Confining the equilibrium size of ¹A₁ in two electrons on five charges 1/2 (fan of three triangles)

Two electrons move in the continuum around fixed point charges: X(2), X(3), X(4) and X(5) follow each other at steps of 60° on a circle of radius R about X(1). In atomic units Ĥ = h₁ + h₂ + 1/r₁₂ + C/R, with h = −∇²/2 − (1/2)/r_X(1) − (1/2)/r_X(2) − (1/2)/r_X(3) − (1/2)/r_X(4) − (1/2)/r_X(5). Here C/R is the centres' exact repulsion, so C is 7·(1/4)/1 + 2·(1/4)/1.732 + (1/4)/2 ≈ 2.164. The point group is C2v, with X(1) at (0, 0, −0.35)R, X(2) at (0, 1.00, −0.35)R and X(3) at (0, 0.50, 0.52)R and the others placed by symmetry. E(R) is the lowest level in ¹A₁ (totally symmetric). Where is its minimum, with the shape held fixed?

Bounds are rounded outwards (lower ones down, upper ones up), C is rounded down in the bound for small R, and each chord's constant term comes from its rounded slope. Gaps and percentages come from the printed numbers, and the gaps are rounded up.

At each size, h is replaced by certified lower bounds on its levels, and 1/r₁₂ by the smaller (Q r₁₂ Q)⁻¹ on a set Q of orbital pairs. That is Bazley's lower bound on E, and it also gives a ρ below the next level. A normalized ψ of K correlated Gaussians gives the upper bound λ, with residual r = (Ĥ − λ)ψ. For a shift c that makes Ĥ + c positive, (Ĥ − E)(Ĥ − ρ)/(Ĥ + c) ≥ 0. This weighted form of Temple's inequality puts E within the gap μ(ρ + c)/(ρ − λ) of λ, for a certified μ ≥ ⟨r|(Ĥ + c)⁻¹|r⟩, rounded up far enough to cover the rounding of λ. An uncertified scan with a small basis locates the well and guides the choice of sizes. At R = 1.96, where ρ = −0.248 and c = 1.867:

K | λ | weighted gap
8 | −0.6020 | 0.00980·1.619/0.3540 ≤ 0.0449
16 | −0.6051 | 0.00289·1.619/0.3571 ≤ 0.0132
32 | −0.60611 | 0.000667·1.619/0.35811 ≤ 0.00302
64 | −0.606330 | 0.000112·1.619/0.358330 ≤ 0.000507
128 | −0.6063673 | 1.37×10⁻⁵·1.619/0.3583673 ≤ 0.0000619
256 | −0.60637156 | 2.05×10⁻⁶·1.619/0.35837156 ≤ 0.00000927

The well's lowest upper bound is U = −0.60637156, at R = 1.96. Other sizes, each with its own c, can do with fewer Gaussians where they lie well above that:

R | Bazley | ρ | K | λ | weighted gap | best lower bound L | seconds
1 | −0.4003 | 0.263 | 16 | −0.3724 | 0.00240·3/0.6354 ≤ 0.0114 | −0.3838 | 7.8
1.7 | −0.6128 | −0.188 | 64 | −0.599091 | 0.000102·1.81/0.411091 ≤ 0.000450 | −0.599541 | 15
1.9 | −0.6179 | −0.236 | 256 | −0.60606195 | 1.96×10⁻⁶·1.656/0.37006195 ≤ 0.00000878 | −0.60607073 | 92
1.945 | −0.6178 | −0.244 | 256 | −0.60635550 | 1.99×10⁻⁶·1.634/0.36235550 ≤ 0.00000898 | −0.60636448 | 100
1.96 | −0.6177 | −0.248 | 256 | −0.60637156 | 2.05×10⁻⁶·1.619/0.35837156 ≤ 0.00000927 | −0.60638083 | 96
1.973 | −0.6176 | −0.250 | 256 | −0.60635439 | 2.20×10⁻⁶·1.604/0.35635439 ≤ 0.00000991 | −0.60636430 | 86
2.02 | −0.6169 | −0.257 | 256 | −0.60606695 | 2.09×10⁻⁶·1.582/0.34906695 ≤ 0.00000948 | −0.60607643 | 84
2.27 | −0.6093 | −0.291 | 64 | −0.599883 | 0.000121·1.446/0.308883 ≤ 0.000567 | −0.600450 | 13
3.8 | −0.5188 | −0.362 | 8 | −0.5101 | 0.0104·0.849/0.1481 ≤ 0.0597 | −0.5188 | 8.1
8 | −0.3644 | −0.329 | 8 | −0.3544 | 0.0140·0.761/0.0254 ≤ 0.4195 | −0.3644 | 8.1
17 | −0.2882 | −0.286 | 8 | −0.2863 | 0.00158·1.077/0.0003 ≤ 5.6722 | −0.2882 | 17

Scaling lengths by R turns R²Ĥ into a kinetic energy plus R times a fixed potential, so R²E is concave and lies above its chords. Between sizes a and b, R²(E − U) is therefore at least its own chord less |U|(R − a)(b − R). Give each size with L > U the reach w = R√((L − U)/|U|), rounded down. By Cauchy–Schwarz, E stays above U between two sizes whose reaches add up to more than the step between them:

R | L − U | w | w + next w, against the step
1 | 0.22257156 | 0.605 | 0.785 > 0.7
1.7 | 0.00683056 | 0.18 | 0.2223 > 0.2
1.9 | 0.00030083 | 0.0423 | 0.04894 > 0.045
1.945 | 0.00000708 | 0.00664 | —
1.96 | −0.00000927 | no reach | —
1.973 | 0.00000726 | 0.00682 | 0.05132 > 0.047
2.02 | 0.00029513 | 0.0445 | 0.2685 > 0.25
2.27 | 0.00592156 | 0.224 | 1.664 > 1.53
3.8 | 0.08757156 | 1.44 | 6.49 > 4.2
8 | 0.24197156 | 5.05 | 17.35 > 9
17 | 0.31817156 | 12.3 | —

For small R, uniting the centres and dropping the electrons' repulsion (1s², charge 5/2) gives E ≥ −6.25 + 2.1636/R, which is at least 0.96 up to R = 0.3. Its reach there is 0.482, and 1.087 > 0.7 joins it to R = 1. For large R, the lowest level of h is above −0.2432 at R = 17 and never falls on stretching (Lieb and Simon), so from there on E ≥ −0.4864 > U. Over all R, then, E is lowest between R = 1.945 and 1.973 (±0.71%). The chords there, rounded down to R²E ≥ 2.31972705 − 2.37204064R and 2.33522166 − 2.37994605R, keep E above −0.6063835 and −0.6063818, so that minimum is in [−0.6063835, −0.60637156]. The minimum is between 0.35637156 and 0.3563835 below separated centres with one 1s electron on a charge 1/2 and one 1s electron on another charge 1/2 (−1/8 − 1/8 = −0.25), a depth known to ±0.0017%. Other ways of breaking up, or of changing shape, may lie lower. Bazley's bounds alone first exceed U at R = 1 and 3.8, going outwards.